Free energy of the Ising ferromagnet on the stacked kagome lattice

The infinite stacked kagome lattice has sites A, B and C in each cell (x,y,z). The bonds are A–A(0,0,1), A–B, A–B(−1,0,0), A–C, A–C(0,−1,0), B–B(0,0,1), B–C, B–C(1,−1,0), C–C(0,0,1) and their translates, where a bare letter means cell 0. Each site has a spin + or −, and δᵢⱼ is 1 for equal spins and 0 otherwise. The Boltzmann weight has a factor (6/5)^δᵢⱼ for each bond. Up to a shift of the energy's zero, that is H = −ΣJσᵢσⱼ with βJ = 0.091. Z sums these weights on a box of N sites with free boundaries. Bound p = lim (ln Z)/N, which is −βf per site.

Bounds are rounded outwards (lower ones down, upper ones up). Gaps and percentages come from the printed numbers.

The best product state found is uniform. By Gibbs–Bogoliubov, p is at least any state's entropy plus its mean log weight, here ln 2 + (3/2) ln(6/5), so p ≥ 0.9666.

Order the sites by z, then y, then x, then letter, and write the weight as a product of one factor W per site, which depends on that site and on a few earlier ones, its shield. Summing over the last site turns its W into a number R(shield), and so on backwards, so each site multiplies Z by between min R and max R. Moving a positive factor from some sites in one W to their translates in another leaves p unchanged, and can make R more even. Each site is numbered 0, and its shield 1, 2, … is the first k of its list.
A: B(−1,0,0), C(0,−1,0), A(0,0,−1), C(1,−1,0), C(0,0,−1), B(0,0,−1), A(0,1,−1), B(−1,1,−1), A(1,0,−1), C(−1,0,0), B(0,1,−1), C(2,−1,0)
B: A, C(1,−1,0), B(0,0,−1), C(0,0,−1), A(1,0,−1), C(2,−1,0), A(0,1,−1), C(1,0,−1), B(−1,1,−1), B(1,0,−1), B(0,1,−1), C(−1,0,0)
C: B, A, C(0,0,−1), A(0,1,−1), B(−1,1,−1), C(−1,0,0), C(0,1,−1), B(0,1,−1), C(−1,1,−1), A(−1,1,−1), C(1,−1,0), B(−1,2,−1)
Shield states are listed up to reversing all spins.

With nothing moved, only the sites that interact with site 0 matter.
A: W = (6/5)^(δ₀₁ + δ₀₂ + δ₀₃), so R(+++) = 216/125 + 1 = 341/125, R(++−) = R(+−+) = R(+−−) = 36/25 + 6/5 = 66/25.
B: W = (6/5)^(δ₀₁ + δ₀₂ + δ₀₃), so R(+++) = 216/125 + 1 = 341/125, R(++−) = R(+−+) = R(+−−) = 36/25 + 6/5 = 66/25.
C: W = (6/5)^(δ₀₁ + δ₀₂ + δ₀₃), so R(+++) = 216/125 + 1 = 341/125, R(++−) = R(+−+) = R(+−−) = 36/25 + 6/5 = 66/25.
Hence 66/25 × 66/25 × 66/25 ≤ e^(3p) ≤ 341/125 × 341/125 × 341/125, and 0.970 ≤ p ≤ 1.004.

At k = 4, move factors from 1,2 of A to 0,2 of B; 2,3 of A to 0,4 of C; 1,2 of C to 0,1 of B and 1,3 of C to 0,4 of B.
A: W = (6/5)^(δ₀₁ + δ₀₂ + δ₀₃) · (55/56)^(δ₁₂ + δ₂₃), so R(++++) = R(+++−) = 1.6668 + 0.9646 ≈ 2.631, R(+−++) = R(+−+−) = 1.440 + 1.200 = 2.640, and otherwise R = 2.593.
B: W = (6/5)^(δ₀₁ + δ₀₂ + δ₀₃) · (56/55)^δ₀₂ · (54/53)^(δ₀₁ + δ₀₄), so R(++++) = 1.826 + 1 = 2.826, R(+++−) = 2.811, R(++−+) = 2.722, R(++−−) = R(+−−−) = 2.716, R(+−++) = 2.717, R(+−+−) = 2.712, R(+−−+) = 1.246 + 1.466 = 2.712.
C: W = (6/5)^(δ₀₁ + δ₀₂ + δ₀₃) · (56/55)^δ₀₄ · (53/54)^(δ₁₂ + δ₁₃), so R(++++) = 1.695 + 0.963 = 2.658, R(+++−) = 1.6646 + 0.9808 ≈ 2.645, R(++−+) = R(+−++) = 1.439 + 1.178 = 2.617, R(++−−) = R(+−+−) = 1.4133 + 1.1992 ≈ 2.613, R(+−−+) = 1.222 + 1.440 = 2.662, R(+−−−) = 1.200 + 1.466 = 2.666.
Hence, rounding outwards, 2.592 × 2.711 × 2.612 ≤ e^(3p) ≤ 2.640 × 2.827 × 2.667, and 0.969 ≤ p ≤ 0.997.

At k = 5, move factors from 1,2 of A to 0,2 of B; 1,3 of A to 0,5 of B; 1,2 of B to 0,4 of A; 2,3 of B to 0,5 of C; 2,3 of C to 0,5 of A; 1,2 of C to 0,1 of B and 1,3 of C to 0,4 of B.
A: W = (6/5)^(δ₀₁ + δ₀₂ + δ₀₃) · (53/54)^(δ₁₂ + δ₁₃) · (46/45)^δ₀₄ · (62/61)^δ₀₅, so R(+++++) = 2.693, R(++++−) = 2.681, R(+++−+) = 2.677, R(+++−−) = 2.665, R(++−++) = R(+−+++) = 2.646, R(++−+−) = R(+−++−) = 2.642, R(++−−+) = R(+−+−+) = 2.640, R(++−−−) = R(+−+−−) = 1.413 + 1.224 = 2.637, R(+−−++) = 2.687, R(+−−+−) = 2.690, R(+−−−+) = 2.692, R(+−−−−) = 1.200 + 1.496 = 2.696.
B: W = (6/5)^(δ₀₁ + δ₀₂ + δ₀₃) · (54/53)^(δ₀₂ + δ₀₅) · (45/46)^δ₁₂ · (48/49)^δ₂₃ · (62/61)^(δ₀₁ + δ₀₄), so R(+++++) = 2.734, R(++++−) = 2.719, R(+++−+) = 2.721, R(+++−−) = 2.707, R(++−++) = 2.685, R(++−+−) = 2.679, R(++−−+) = 2.679, R(++−−−) = 1.45880 + 1.21567 ≈ 2.674, R(+−+++) = 1.5157 + 1.2226 ≈ 2.738, R(+−++−) = 2.733, R(+−+−+) = 2.734, R(+−+−−) = 2.730, R(+−−++) = 2.675, R(+−−+−) = 2.679, R(+−−−+) = 2.678, R(+−−−−) = 2.683.
C: W = (6/5)^(δ₀₁ + δ₀₂ + δ₀₃) · (49/48)^δ₀₅ · (61/62)^(δ₁₂ + δ₁₃ + δ₂₃), so R(+++++) = R(+++−+) = 1.680 + 0.952 = 2.632, R(++++−) = R(+++−−) = 1.646 + 0.972 = 2.618, R(++−+−) = R(++−−−) = R(+−++−) = R(+−+−−) = R(+−−++) = R(+−−−+) = 1.417 + 1.205 = 2.622, and otherwise R = 2.627.
Hence, rounding outwards, 2.637 × 2.674 × 2.617 ≤ e^(3p) ≤ 2.697 × 2.739 × 2.633, and 0.971 ≤ p ≤ 0.990.

Next, arbitrary moved factors are optimized for each side separately, the lower one by a local search. The upper bound is then the Markov entropy decomposition, which replaces the entropy per site by that of a site given its shield. Gaps are relative to Δ = p − 0.9666, the gain over uniformly random states, which is 0.0132 at the midpoint of the best bounds.
k | shield states | p ≥ | p ≤ | gap/Δ | time
3 | 12 | 0.970 | 0.996 | 197% | 0.07 s
4 | 24 | 0.970 | 0.990 | 152% | 0.08 s
5 | 48 | 0.9758 | 0.9843 | 64% | 0.1 s
6 | 96 | 0.9780 | 0.9817 | 28% | 0.1 s
8 | 384 | 0.9784 | 0.9811 | 20% | 0.2 s
10 | 1,536 | 0.97944 | 0.98010 | 5.0% | 0.7 s
12 | 6,144 | 0.97946 | 0.98007 | 4.6% | 4 s

Adding B(0,0,−1) for A, C(2,−1,0) for B and C(−1,0,0) for C at k = 6 divides the gap by 2.3, while adding C(1,−1,0) for A, C(0,0,−1) for B and A(0,1,−1) for C at k = 4 removes 23% of it. The Bethe approximation, 0.97908, lies 2.9% of Δ below the best lower bound. At k = 8, the upper bound is 1.004 with nothing moved, no better with one-site factors, 0.9812 with pairs, no better with triples and 0.9811 with four-site factors, as with all factors.

The local distribution that attains the k = 12 upper bound has, uncertified, ⟨δᵢⱼ⟩ = 0.552, against 0.500 in the product state. With the weight (6/5)^(δᵢⱼ) changed to w^(δᵢⱼ), the bounds on p are these.
w | product state ≥ | k = 8 ≥ | k = 8 ≤
10/11 | 0.550 | 0.55338 | 0.55367
11/10 | 0.836 | 0.83943 | 0.83977
8/7 | 0.893 | 0.89990 | 0.90086
6/5 | 0.966 | 0.9784 | 0.9811
5/4 | 1.027 | 1.0453 | 1.0505
4/3 | 1.124 | 1.153 | 1.166
5/3 | 1.586 | 1.598 | 1.630